How low can the lattice energy of rigid-ion MnZn₂P₂ be, over all crystal structures?

Ions are modelled as classical hard spheres with central point charges: Mn²⁺ of radius 0.85 Å, Zn²⁺ of radius 0.6 Å and P³⁻ of radius 2.1 Å. Two ions that don't overlap have the energy Z_i Z_j/r, with r in Å, so the unit is e²/(4πε₀ Å), about 14.4 eV. The radii only define a model, which needn't reproduce a real compound. Bound E₀, the infimum of the Ewald energy per formula unit over all periodic arrangements with the composition MnZn₂P₂, at any density and with any cell.

Bounds are rounded outwards (lower ones down, upper ones up), and the separate crystals' energies up. Gaps come from the printed bounds, as does the final percentage saved, which is rounded up.

Onsager spreads each charge over its ion's surface. By Newton's theorem no pair energy changes, and the total with the self-energies Z²/(2R) is a nonnegative field energy. So E₀ ≥ −(4/0.85 + 8/0.6 + 18/2.1)/2 ≈ −(4.7059 + 13.3333 + 8.5714)/2 ≥ −13.31. Shells of like sign may overlap, since that only lowers their repulsion. So the cations' shells can grow by δ if the anions' shrink by δ. The best δ solves 4/(0.85 + δ)² + 8/(0.6 + δ)² = 18/(2.1 − δ)², and δ = 0.58 gives E₀ ≥ −(4/1.43 + 8/1.18 + 18/1.52)/2 ≈ −(2.7972 + 6.7797 + 11.8421)/2 ≥ −10.71.

The contact distances are Mn–Mn 1.7, Mn–Zn 1.45, Mn–P 2.95, Zn–Zn 1.2, Zn–P 2.7, P–P 4.2, and the radius ratios are 0.40 and 0.29. Each structure type (or its antitype) below has its free parameters tuned within a range and is shrunk until ions touch. Only the nearest shells are listed.
type | P around Mn | P around Zn | touching, to 0.5% | volume (Å³) | E, at most
La₂O₂S (c/a = 1.48) | 6 at 3.08, 6 at 5.47 | 4 at 2.70, 1 at 3.99 | Zn–P, P–P | 118 | −9.022
The first is P-3m1 with a = 4.519 and c/a = 1.481, P at (1/3, 2/3, 0.246), Zn at (1/3, 2/3, 0.65), Mn at (0, 0, 0). Separate crystals, (1/3) Mn₃P₂ (corundum type, −8.475 each) + (2/3) Zn₃P₂ (La₂O₃ type, −9.021 each), give −8.839.
The La₂O₂S type lies 1.688 above the better smearing bound. No shells overlap in it, so all of that is field energy.

More generally, replace each pair energy by a smooth h_ij(r) that is no larger beyond contact. If the matrix of Fourier transforms ĥ_ij(k) is positive semidefinite, the sum of h over all pairs and self-pairs is a sum of squares over k, so E₀ ≥ −[h_MnMn(0) + 2h_ZnZn(0) + 2h_PP(0)]/2. A semidefinite program takes h_ij as a Gaussian-smoothed pair energy plus a polynomial in r² times a Gaussian, and interval arithmetic verifies it. Its dual is the relaxed optimum, a set of neighbour shells (uncertified, and counted only above 0.02 neighbours) that no crystal need have. Gaps are relative to the best lattice energy found.
method | P touching Mn | P touching Zn | h_MnMn(0), h_ZnZn(0), h_PP(0) | lower bound | gap | seconds (per Gaussian width)
ionic radii | – | – | 4.706, 6.667, 4.286 | −13.31 | 48% | –
shifted radii | – | – | 2.797, 3.390, 5.921 | −10.71 | 19% | –
degree 3 | 5.97 | 5.65 | 2.3185, 2.6477, 5.9022 | −9.710 | 7.6% | 0.6
degree 7 | 4.81 | 5.22 | 2.215, 2.566, 5.740 | −9.414 | 4.3% | 0.7
degree 15 | 4.73 | 5.18 | 2.1884, 2.5457, 5.7474 | −9.388 | 4.1% | 2.2
degree 23 | 4.72 | 5.18 | 2.1881, 2.5455, 5.7466 | −9.387 | 4.0% | 3.9
So −9.387 ≤ E₀ ≤ −9.022.

nearest shells | relaxed optimum | La₂O₂S type
Mn around Mn | 0.43 at 3.93, 5.5 at 5.42 | 6 at 4.52, 2 at 6.69
Zn around Mn | 8.84 at 3.66, 1.91 at 5.12 | 6 at 3.51, 6 at 5.07
P around Mn | 4.72 at 2.95, 6.2 at 5.01 | 6 at 3.08, 6 at 5.47
Zn around Zn | 6.92 at 3.41, 6.26 at 4.82 | 3 at 3.29, 6 at 4.52
P around Zn | 5.18 at 2.70, 7.3 at 4.71 | 4 at 2.70, 1 at 3.99
P around P | 13 at 4.20, 8.9 at 6.46 | 3 at 4.20, 3 at 4.29
Without the hard cores between like charges, the bound falls to −9.568, and the optimum has P–P pairs at 3.90.

So forming MnZn₂P₂ from the separate crystals above can save at most 6.2% of their lattice energy.